Ground-state bootstrap of a Kerr oscillator with two- and four-photon driving

A bosonic mode a has, with no cut-off on the number of quanta,
  H = a†²a² − 4a†a + 0.5(a†² + a²) − 0.25(a†⁴ + a⁴).
Bound its lowest eigenvalue E₀ on both sides.

Bounds, including derived ones, are rounded outwards (lower ones down, upper ones up). Widths and growth factors come from the printed numbers, and keep two significant digits.

Means are taken in a ground state, averaged over a → −a and complex conjugation, so they are real. The equation of motion is
  [a, H] = −a†³ + 2a†a² + a† − 4a
For y(m, n) = ⟨a†ᵐaⁿ⟩, stationarity is the recursion
  n y(m + 3, n − 1) + 2(m − n) y(m + 1, n + 1) − m y(m − 1, n + 3) + 1.5n(n − 1) y(m + 2, n − 2) − n y(m + 1, n − 1) + (m − n)(m + n − 5) y(m, n) + m y(m − 1, n + 1) − 1.5m(m − 1) y(m − 2, n + 2) + n(n − 2)(n − 1) y(m + 1, n − 3) − 0.5n(n − 1) y(m, n − 2) + 0.5m(m − 1) y(m − 2, n) − m(m − 2)(m − 1) y(m − 3, n + 1) + 0.25n(n − 3)(n − 2)(n − 1) y(m, n − 4) − 0.25m(m − 3)(m − 2)(m − 1) y(m − 4, n) = 0
Some of its first cases, as ⟨[O, H]⟩ = 0, are
  O = a²: 2⟨a†a³⟩ − 9⟨a²⟩ + 2⟨a†a⟩ + 1 = 0
  O = a†a³: ⟨a⁶⟩ + ⟨a†²a⁴⟩ − ⟨a⁴⟩ − 11⟨a†a³⟩ + 3⟨a†²a²⟩ − 6⟨a²⟩ + 3⟨a†a⟩ = 0
  O = a⁴: 8⟨a†a⁵⟩ − 4⟨a†³a³⟩ − 4⟨a⁴⟩ + 4⟨a†a³⟩ − 18⟨a†²a²⟩ + 6⟨a²⟩ − 24⟨a†a⟩ − 6 = 0
  O = a†a⁵: ⟨a⁸⟩ + 8⟨a†²a⁶⟩ − 5⟨a†⁴a⁴⟩ − ⟨a⁶⟩ + 4⟨a†a⁵⟩ + 5⟨a†²a⁴⟩ − 30⟨a†³a³⟩ + 10⟨a†a³⟩ − 60⟨a†²a²⟩ − 30⟨a†a⟩ = 0
No operator lowers the ground energy, so ⟨O†[H, O]⟩ ≥ 0:
  O = a: ⟨a⁴⟩ − 2⟨a†²a²⟩ − ⟨a²⟩ + 4⟨a†a⟩ ≥ 0
  O = a†: −⟨a⁴⟩ + 2⟨a†²a²⟩ + ⟨a²⟩ − 4 ≥ 0
  O = a†a: 4⟨a⁴⟩ − 2⟨a²⟩ ≥ 0
  O = a²: 2⟨a†a⁵⟩ − 4⟨a†³a³⟩ + 3⟨a⁴⟩ − 2⟨a†a³⟩ + 6⟨a†²a²⟩ − ⟨a²⟩ ≥ 0
  O = a†²: −2⟨a†a⁵⟩ + 4⟨a†³a³⟩ − 7⟨a⁴⟩ + 2⟨a†a³⟩ + 18⟨a†²a²⟩ + 5⟨a²⟩ − 12 ≥ 0

For a short certificate, H equals −15.3 + v†Gv, where the positive pivots of G's Gaussian elimination show that it is a sum of squares:
  v = (a², a†a, a†², 1), G = [0.31, −0.24, −0.25, 1.4; −0.24, 0.48, 0.24, −2.66; −0.25, 0.24, 0.21, −1.38; 1.4, −2.66, −1.38, 14.88], pivots ≈ 0.31, 0.29, 0.0011, 0.11
So E₀ ≥ −15.3.

By themselves, squares O†O with O above degree 2 add nothing, since their leading terms can't cancel. They count in the rows that impose both ⟨O†O⟩ ≥ 0 and ⟨O†[H, O]⟩ ≥ 0. The table has the least and greatest ⟨H⟩ that the constraints allow, for all O up to a degree, from exactly checked semidefinite duals. The width between them is relative to 0.902, the best upper bound's gain over the best coherent state, whose energy is about −12.5.

constraints | free moments | lower | upper | width | seconds
squares only | 5 | −15.122 | none | — | 0.02
both, degree 2 | 6 | −15.122 | −1.499 | 15 | 0.04
both, degree 3 | 8 | −14.073 | −3.609 | 12 | 0.07
both, degree 4 | 10 | −13.4045 | −4.124 | 10 | 0.09
both, degree 5 | 12 | −13.402530 | −13.319 | 0.093 | 0.1
both, degree 6 | 14 | −13.4024339 | −13.388 | 0.016 | 0.2
both, degree 7 | 16 | −13.402432518 | −13.4005 | 0.0021 | 0.5
both, degree 8 | 18 | −13.402432518 | −13.402432499 | 2.1×10⁻⁸ | 1

A trial state with 70 oscillator states gives E₀ ≤ −13.402432517. With constraints left out at degree 6, each bound's distance from the opposite end of the best interval, [−13.402432518, −13.402432517], grows by the factor in brackets:

restriction | lower | upper
O above degree 2 only annihilates | −14.070 (×4.8×10⁵) | −1.751 (×810)
O above degree 2 has at most one creation operator | −14.021 (×4.5×10⁵) | −3.572 (×680)
⟨O†[H, O]⟩ ≥ 0 only to degree 5, stationarity kept | −13.4024343 (×1.3) | −13.387 (×1.1)
⟨O†O⟩ only to degree 5 | −13.402451 (×13) | −13.362 (×2.8)

With ⟨H⟩ at most the trial state's energy, the constraints bound other means, beside uncertified values.

mean of | certified at degree 6 | an optimum with squares only
a†a | [5.07656, 5.07657] | 5.50
a†²a² | [27.78866, 27.78870] | 25.77
a†² + a² | [−10.26169, −10.26166] | −2.01

The best coherent state, rounded to a = −2.2i, gives E₀ ≤ −12.487. The ratio ⟨a†²a²⟩/⟨a†a⟩² is in [1.0782, 1.0783], so the quanta are bunched. The variance of a + a† is in [0.8914, 0.8915], below the vacuum's 1.